Ising model on the trillium lattice, with J₁, J₂, Y and h

The infinite trillium lattice has sites (2,1,−1), (0,0,0), (−1,2,1), (1,−1,2), repeated with periods (4,0,0), (0,4,0) and (0,0,4), with metric R² = x² + y² + z². Each site has a spin σ = ±1, and H = Σ J σᵢσⱼ + Σ Y σᵢσⱼσₖσₗ − Σ h σᵢ, counting each pair once, with couplings labelled by symmetry class. Y acts on every image of the tetrahedron (2,1,−1), (0,0,0), (4,0,0), (3,2,1) (6 per site).

class | R² | example | pairs per site
1 | 6 | (2,1,−1) to (0,0,0) | 3
2 | 14 | (0,0,0) to (3,2,1) | 6

Bound the ground-state energy per site, E₀, for (J₁, J₂, Y, h) = (−10, 2, 2, 1), (20, 2, −1, 43) and (8, 1, −1, 9).

With spatial averages M = ⟨σ⟩, C = ⟨σᵢσⱼ⟩ and U = ⟨σᵢσⱼσₖσₗ⟩, the energy per site is E = 3J₁C₁ + 6J₂C₂ + 6YU − hM. An inequality that holds in every state of a small cluster can be averaged over all the cluster's symmetry images. That makes it a linear constraint on these moments in any configuration, periodic or not. Below, a, b, c, … are the values on a cluster's sites, in order, and brackets give the classes of their pairs. Each step adds a constraint that the last optimum violates, and minimizes E again. The steps were picked from a wider search, with the final certificate known.

For (−10, 2, 2, 1), E = −M − 30C₁ + 12C₂ + 12U. Term by term, E ≥ −55 at the moments (M, C₁, C₂, U) = (1, 1, −1, −1).
On the pair a (0,0,0), b (3,2,1) [in class 2], L₁ = ⟨(1−a)(1−b)⟩ = 1 − 2M + C₂ ≥ 0. It was −2 at the last optimum; now linear programming gives E ≥ −54 at (0, 1, −1, −1).
On the triangle a (2,1,−1), b (0,0,0), c (−1,2,1) [ab, bc in class 1; ac in 2], ⟨(a−b+c)²⟩ = 3 − 4C₁ + 2C₂ ≥ 1, as the sum is odd, so L₂ = 1 − 2C₁ + C₂ ≥ 0. It was −2; now E ≥ −31 at (1, 1, 1, −1).
On the tetrahedron a (2,1,−1), b (0,0,0), c (4,0,0), d (3,2,1), add these lines, whose means follow the arrows:
  −(ab + cd) → −2C₁
  abcd → U
Over 2⁴ states the least sum is −1, so L₃ = 1 − 2C₁ + U ≥ 0. It was −2; now E ≥ −24 at (0, 0, −1, −1).
On (1,3,−2), (0,0,0), (3,2,1) [all pairs in class 2], (a+b+c)² ≥ 1 gives L₄ = 1 + 3C₂ ≥ 0. It was −2; now E ≥ −55/3 at (1/3, 1/3, −1/3, −1/3).
On the tetrahedron a (2,1,−1), b (0,0,0), c (−1,2,1), d (1,−1,2) [ab, bc, bd in 1; ac, ad, cd in 2], ⟨(a−b+c+d−1)²⟩ = 5 − 4M − 6C₁ + 6C₂ ≥ 1, so L₅ = 2 − 2M − 3C₁ + 3C₂ ≥ 0. It was −2/3; now E ≥ −18 at (0, 1/3, −1/3, −1/3).
The certificate is E + 18 = (9/4)L₂ + 12L₃ + (11/4)L₄ + (1/2)L₅, in which no term is negative. From above, a search of periodic cells suggests σ = −1 only where y + z ≡ 0, 3, 5 mod 8 (8-site cell). Per cell 8 of 24 and 32 of 48 pairs are antiparallel, which matches the optimum, so E₀ = −18.
Relative to the ordering energy (a uniformly random configuration’s energy minus this one’s), 18, the gap went 206%, 200%, 72%, 33%, 1.9%, 0, and dropping one constraint reopens it to 17% (L₂), 72% (L₃), 31% (L₄) or 1.9% (L₅). For general couplings the multipliers are (−6J₁ − 24Y − 3h)/4 on L₂, 6Y on L₃, (2J₁ + 8J₂ + 8Y − h)/4 on L₄ and h/2 on L₅. Varying h alone, the proof holds for 0 ≤ h ≤ 4.

For (20, 2, −1, 43), E = −43M + 60C₁ + 12C₂ − 6U. With L₁ to L₅, E ≥ −97 at (1, −1, 1, 1).
On (2,1,−1), (0,0,0) [in class 1], L₆ = ⟨(1−a)(1−b)⟩ = 1 − 2M + C₁ ≥ 0. It was −2; now E ≥ −70 at (0, −1, −1/3, 1).
On (−2,1,−1), (0,0,0), (−1,2,1) [all pairs in class 1], (a+b+c)² ≥ 1 gives L₇ = 1 + 3C₁ ≥ 0. It was −2; now E ≥ −133/3 at (1/3, −1/3, −1/3, 1).
On the tetrahedron a (0,0,0), b (3,2,1), c (1,3,2), d (2,1,3) [bc, bd, cd in 1; ab, ac, ad in 2], ⟨(a+b+c+d−1)²⟩ = 5 − 8M + 6C₁ + 6C₂ ≥ 1, so L₈ = 2 − 4M + 3C₁ + 3C₂ ≥ 0. It was −4/3; now E ≥ −39 at (1/3, −1/3, 1/9, 1).
On the sites of L₃, add:
  −(a + b + c + d) → −4M
  ac + ad + cd → 3C₁
  −abcd → −U
Over 2⁴ states the least sum is −2, so L₉ = 2 − 4M + 3C₁ − U ≥ 0. It was −4/3; now E ≥ −31 at (1/3, −1/3, 1/9, −1/3).
The certificate is E + 31 = (3/2)L₆ + (19/2)L₇ + 4L₈ + 6L₉. Take σ = −1 only where z ≡ 0 mod 3 (12-site cell). Per cell 24 of 36 and 32 of 72 pairs are antiparallel, which matches the optimum, so E₀ = −31.
Relative to the ordering energy, 31, the gap went 213%, 126%, 43%, 26%, 0, and dropping one constraint reopens it to 1.6% (L₆), 61% (L₇), 17% (L₈) or 26% (L₉). For general couplings the multipliers are (24Y + h − 8J₂)/2 on L₆, (6J₁ − 4J₂ + 12Y − h)/6 on L₇, 2J₂ on L₈ and −6Y on L₉. Varying Y alone, the proof holds for −9/8 ≤ Y ≤ 0.

For (8, 1, −1, 9), E = −9M + 24C₁ + 6C₂ − 6U. With L₁ to L₉, E ≥ −16 at (0, −1/3, −1/3, 1).
On a (1,−1,−2), b (−2,1,−1), c (2,1,−1), d (0,0,0), e (4,0,0), f (0,4,0), g (−1,−2,1), k (−1,2,1), l (3,2,1), m (1,−1,2), o (1,3,2), p (2,1,3), r (0,0,4), add:
  −2(a + b + e + f + g + l + o + p + r) − 4(c + k + m) − 6d → −36M
  6(ce + cl + el + fk + fo + ko + mp + mr + pr) + 4(lo + lp + op) + ad + bd + cd + dg + dk + dm → 72C₁
  3(ck + cm + km) + 2(cf + co + em + kp + kr + lm) + ab + ag + bg → 24C₂
  2(eo + fp + lr) − 2(al + bo + gp) → 0, in a further class 4, with R² = 22
  2(cr + ek + fm) − 2(ap + bl + go) → 0, in a further class 5, with R² = 30
  2(ef + er + fr) − 2(ao + bp + gl) → 0, in a further class 6, with R² = 32
  −(abcd + acdm + adgm + bcdk + bdgk + dgkm) − 2(cdel + celp + clop + dfko + dmpr + fklo + klop + lmop + mopr) → −24U
Over 2¹³ states the least sum is −36, so L₁₀ = 3 − 3M + 6C₁ + 2C₂ − 2U ≥ 0. It was −5/3; now E ≥ −11 at (5/23, −1/3, −1/23, 3/23).
The certificate is E + 11 = 2L₇ + 3L₁₀. Take σ = −1 only at (1,3,−6), (2,1,−5), (6,1,−5), (0,0,−4), (1,3,−2), (2,−3,−1), (6,1,−1), (2,5,−1), (0,0,0), (4,4,0), (8,4,0), (0,12,0), (−1,−6,1), (−5,−2,1), (−5,2,1), (−1,2,1), (3,2,1), (7,2,1), (−1,6,1), (1,−9,2), (1,−5,2), (1,−1,2), (5,−1,2), (1,7,2), (−2,−3,3), (−2,1,3), (4,0,4), (0,4,4), (−1,−2,5), (1,−5,6), (1,3,6), (2,1,7), (0,0,8), with periods (4,4,8), (−4,8,4), (8,8,−8) (72-site cell). Per cell 144 of 216 and 198 of 432 pairs are antiparallel, and the moments are (1/12, −1/3, 1/12, 5/12), so −11 ≤ E₀ ≤ −43/4. The gap, 3·(1/12) = 1/4, comes from L₁₀ = 1/12. The search did not close it.
Relative to the ordering energy, 43/4, the gap went 49%, 2.3%, and dropping one constraint widens it to 40% (L₇) or 49% (L₁₀). The simpler choice of σ = −1 only where 2x − y − 2z ≡ 0, 1, 2, 7, 9, 10, 12, 13, 15 mod 20 (20-site cell) has moments (1/10, −1/3, 1/15, 1/3), so the certificate's nonzero term is L₁₀ = 1/6, and it lies 3·(1/6) = 1/2 above the lower bound.

The searches whose results were kept took 2 s.